Torsional levels of cyclopropyl thiocyanate

Let φ be the H–C–S–C dihedral angle of cyclopropyl thiocyanate (SMILES N#CSC1CC1). In cm⁻¹, on 2π-periodic functions,

H = −(d/dφ)F(d/dφ) + V, F = 0.694 − 0.062 cos φ + 0.047 cos 2φ,
V = 577 + 112 cos φ + 472 cos 2φ + 304 cos 3φ − 17 cos 4φ + 28 cos 5φ.

V was fitted to MP2/def2-TZVP energies along a relaxed scan (rms error 2 cm⁻¹), and F to the inverse reduced moment of inertia; the rounded numbers define H. Let E₀ < E₁ < … be the levels whose states are even in φ. Bound the ground level E₀ and the spacings above it, and find what they prove about the shape of cyclopropyl thiocyanate. All claims are about this model, not about experiment.

Bounds, including derived ones, the tabulated min U and any figure marked "at least" or "at most", are rounded outwards (lower ones down, upper ones up). Percentages come from the printed numbers.

Between 0° and 180°, V peaks at 0° (1476.0) and 142° (769.2). The well at 76° has V = 0.6546 and V″ = 2980.151, so its harmonic quantum is √(2·0.6373904·2980.151) = 61.6363 and its harmonic ground level 31.4728. The well at 180° has V = 588.0000 and V″ = 1932.000, so its harmonic quantum is √(2·0.8030000·1932.000) = 55.7027 and its harmonic ground level 615.8514.

For any S(φ), Barta's inequality with exp S gives E₀ ≥ min U, where U = V − (FS′)′ − FS′². A cosine series S makes U a polynomial in cos φ, whose minimum is checked by Sturm's theorem.

S = 11 cos φ − 10.9 cos 2φ gives U ≈ 364.09 + 303.08 cos φ + 474.62 cos 2φ + 136.78 cos 3φ + 154.71 cos 4φ + 15.00 cos 5φ + 5.58 cos 6φ, with the minima 26.61 at 75° and 28.67 at 114°.

S = 4.538 cos φ − 9.544 cos 2φ − 2.1596 cos 3φ gives a U with the minima 30.960 at 70°, 30.959 at 82° and 569 at 180°.

S = 8.8413 cos φ − 13.352 cos 2φ − 0.8367 cos 3φ − 0.7078 cos 4φ gives a U with the minima 31.217 at 70°, 31.218 at 81° and 31.220 at 130°.

cosines in S | best min U found | distance to the upper bound 31.387773, relative to the zero-point energy 30.7 | time
1 | 0.6 | 100% | 60 ms
2 | 26.6 | 16% | 100 ms
3 | 30.95 | 1.4% | 100 ms
4 | 31.21 | 0.58% | 200 ms
6 | 31.3811 | 0.022% | 500 ms
8 | 31.38735 | 0.0014% | 900 ms

Excited levels need another argument. Keep cos mφ for m ≤ M. Within the omitted waves H ≥ 0.636m², and only the first 5 of them couple back, so a finite matrix bounds every level from below. That floor passes E₁₁ only from m ≈ √(614.7/0.636) = 31.1. The upper ends are Ritz values, and the results after this table use M = 56. Rows that would repeat the one above are left out.

M | E₀ | E₁₁ | time
16 | [−6, 32] | [336, 792] | 20 ms
24 | [31.38726, 31.38806] | [498, 699] | 20 ms
32 | [31.387772, 31.387773] | [570, 615] | 30 ms
40 | [31.387772, 31.387773] | [614.698790, 614.698791] | 40 ms

In this table Barta's bound with 4 cosines is passed at M = 24. The lowest harmonic level, 31.4728, is too high by at least 0.084.

With E₁ in [92.4575, 92.4576], the spacing E₁ − E₀ is 61.069 to 61.070. The same truncation works in the other sector, where the bounds are subtracted before rounding. Among sin mφ, the lowest level is at most 4×10⁻⁹ above E₀. E₀ is about 737.8 below the lowest peak, at 142°.

Which levels belong to the well at 180°? A Ritz vector's residual, over the certified distance to the neighbouring levels, bounds the error in any probability (Davis–Kahan), here by 8×10⁻⁶. The weights from 142° to 180°, with its symmetric images, are:

level | energy | weight
E₀ | [31.387772, 31.387773] | ≤ 0.001
E₁ | [92.4575, 92.4576] | ≤ 0.001
E₂ | [152.9107, 152.9108] | ≤ 0.001
E₈ | [498.1466, 498.1467] | ≤ 0.001
E₉ | [551.7249, 551.7250] | ≤ 0.001
E₁₀ | [603.6921, 603.6922] | ≤ 0.001
E₁₁ | [614.698790, 614.698791] | ≥ 0.999

The omitted levels, E₃ to E₇, have weights of at most 0.001. So E₁₁ is the first of these levels to lie mostly in that range, and it is below the well's rim, 769.2. That conformer of cyclopropyl thiocyanate is 583.31 to 583.32 cm⁻¹ above the ground level. Against the well at 76°, the minima alone would say 587.35, and the harmonic levels 584.38.

Gaps and ratios use the printed bounds unless stated. Intermediate decimals and uncertified values are each rounded from full precision.